Bose–Bose mixture on the two-leg ladder at filling 1/2 + 1/4

Each site of the infinite two-leg ladder holds any number of bosons a and b, with n = n_a + n_b. A site has 2 leg bonds and 1 rung bond.
H = −Σ_leg K_ij − ¼ Σ_rung K_ij + Σ u_i, with K_ij = a_i†a_j + b_i†b_j + h.c. and u = 6n_a(n_a − 1) + 6n_b(n_b − 1) + 3n_a n_b.
Bound e, the lowest energy per site at mean density ⟨n_a⟩ = 1/2 and ⟨n_b⟩ = 1/4.

Bounds and percentage ranges are rounded outwards (lower ends down, upper ends up). Gaps and other percentages come from the printed numbers.

Anderson's bound writes H as a sum of overlapping cluster Hamiltonians h, each at least its lowest level. A chemical potential handles the density: replacing u by v = u + n_b shifts e by 0.25. Each h conserves N = Σ n, so small N can be diagonalized (levels at or near the minimum are rounded down, to certified floors). For the tail of large N, h is bounded by a sum of one-site floors, since ±K_ij ≤ n_i + n_j, and minimizing over the composition gives u ≥ (15/4)n² − 6n. Of the coefficients of n_a and n_b, the lower is used for n.
A leg bond has h = −K₁₂ + (4/9)(v₁ + v₂). On |a, b⟩, |ab, 0⟩ (symmetrized) it is [4/9, −2; −2, 16/9]. For N = 0…4 the lowest levels, with their (N_a, N_b), are 0, −1.0001 (1, 0), −0.997 (1, 1), 0.088 (2, 1), 2.216 (2, 2). For whole n the floor is (5/3)n² − (11/3)n ≥ 5n − 11 on each end, so h ≥ 5N − 22, which is at least 3 from N = 5 on.
A rung bond has 1/4 times the h of a leg bond.
So e ≥ −0.25 − 1.0001 + 1/2 × (−0.2501) ≥ −1.376.

For the star of bonds around a site, let h be 0.58u − 0.03n_a + 0.36n_b at the centre, plus the mean of 0.41u + 0.1n_a + 0.4n_b − K over its 2 leg neighbours, plus 0.01u + 0.08n − 0.125K for its rung neighbour. For N = 0…6 the lowest levels, with their (N_a, N_b), are 0, −0.709 (1, 0), −0.859 (1, 1), −0.8611 (2, 1), −0.782 (2, 2), −0.669 (3, 2), −0.455 (3, 3), and none is below −0.208 from there to N = 14. For whole n the floor is 2.175n² − 4.635n ≥ 0.7n − 3.16 on the centre, 0.76875n² − 1.68n ≥ 0.7n − 1.685 on each of 2 tips and 0.0375n² − 0.105n ≥ 0.7n − 4.3175 on one tip, so h ≥ 0.7N − 10.8475, which is at least −0.3475 from N = 15 on. The stars add up to H with u replaced by u + 0.15n_a + 0.84n_b, so e ≥ −0.285 − 0.8611 ≥ −1.147.

Trial states bound e from above. The best Gutzwiller product of one-site states that was found has probabilities P(0), P(1), … ≈ 0.330, 0.592, 0.077, 0.001, <0.001, … with |⟨a⟩| = 0.57 and |⟨b⟩| = 0.44. From its unrounded amplitudes, on-site energy 0.3462 and hopping −1.1855 give e ≤ −0.839. Products of clusters of 2 sites, holding 1/2 of the leg bonds, give −0.892. Matrix-product states of bond dimension 2, 4, 8 and 12 give −0.891, −0.942, −0.970 and −0.977.

In the table, a cluster's bonds first have equal weights within a class, each with its share of its ends. Then each u, n_a, n_b and bond gets its own weight. The chemical potential is optimized for every entry. Sectors up to the listed N (lower for a row's smaller clusters) are certified one by one, on symmetric states, which hold the lowest level by Perron–Frobenius. Gaps from the reweighted bounds to −0.977 are relative to T = 1.28, the size of the hopping energy in the matrix-product state.
clusters | sites | N ≤ | states in the largest sector | e ≥ (equal) | e ≥ (reweighted) | gap | seconds
bonds | 2, 2 | 18 | 50 | −1.374 | −1.374 | 31% | 3
pairs of adjacent bonds of one class + rung bonds | 3, 2 | 8 | 117 | −1.211 | −1.199 | 17% | 0.8
stars | 4 | 13 | 5200 | −1.151 | −1.147 | 13% | 16
4-rings | 4 | 10 | 784 | −1.274 | −1.274 | 23% | 0.8

Once averaged over the lattice's symmetries, a state has the same ⟨n⟩, ⟨u⟩ and ⟨K⟩ throughout each class, and reweighting exploits that. The optimum of the equally weighted stars has these uncertified averages:
part | averages | its best share of the class's u or K
α: 1 site of degree 3 | ⟨n⟩ = 0.75, ⟨u⟩ = 0.31 | 0.57
β: 2 sites of degree 1 | ⟨n⟩ = 0.75, ⟨u⟩ = 0.27 | 0.42
γ: 1 site of degree 1 | ⟨n⟩ = 0.75, ⟨u⟩ = 0.16 | 0.01
2 leg bonds α–β | ⟨K⟩ = 1.29 | 1.00
1 rung bond α–γ | ⟨K⟩ = 1.13 | 1.00
After reweighting, ⟨u⟩ = 0.28 on sites, ⟨K⟩ = 1.28 on leg bonds and ⟨K⟩ = 1.20 on rung bonds. Leaving the weights of n or of u unoptimized gives −1.147 or −1.151. With all weights free, also making equivalent sites agree on every P(n) up to n = 4 gives −1.146. At the reweighted optimum (−1.147) the 4-site cluster has N = 3, and P(n) ≈ 0.326, 0.598, 0.075, 0.001, <0.001, … on a site of degree 3, against 0.325, 0.600, 0.074, 0.001, <0.001, … in the matrix-product state. Thus −1.146 ≤ e ≤ −0.977, and the Gutzwiller bound is too high by 10% to 24% of T.

With the hopping scaled by s, using reweighted pairs of adjacent bonds of one class + rung bonds:
s | e ≥ | Gutzwiller e ≤
1/4 | −0.205 | −0.127
1/2 | −0.499 | −0.313
3/4 | −0.838 | −0.557
5/4 | −1.573 | −1.146
3/2 | −1.955 | −1.473
2 | −2.735 | −2.165
As e is concave in s, the true hopping energy at s = 1 is at least (−2.735 + 0.977)/1 = −1.758 and at most (−0.977 + 0.205)/0.75 < −1.029.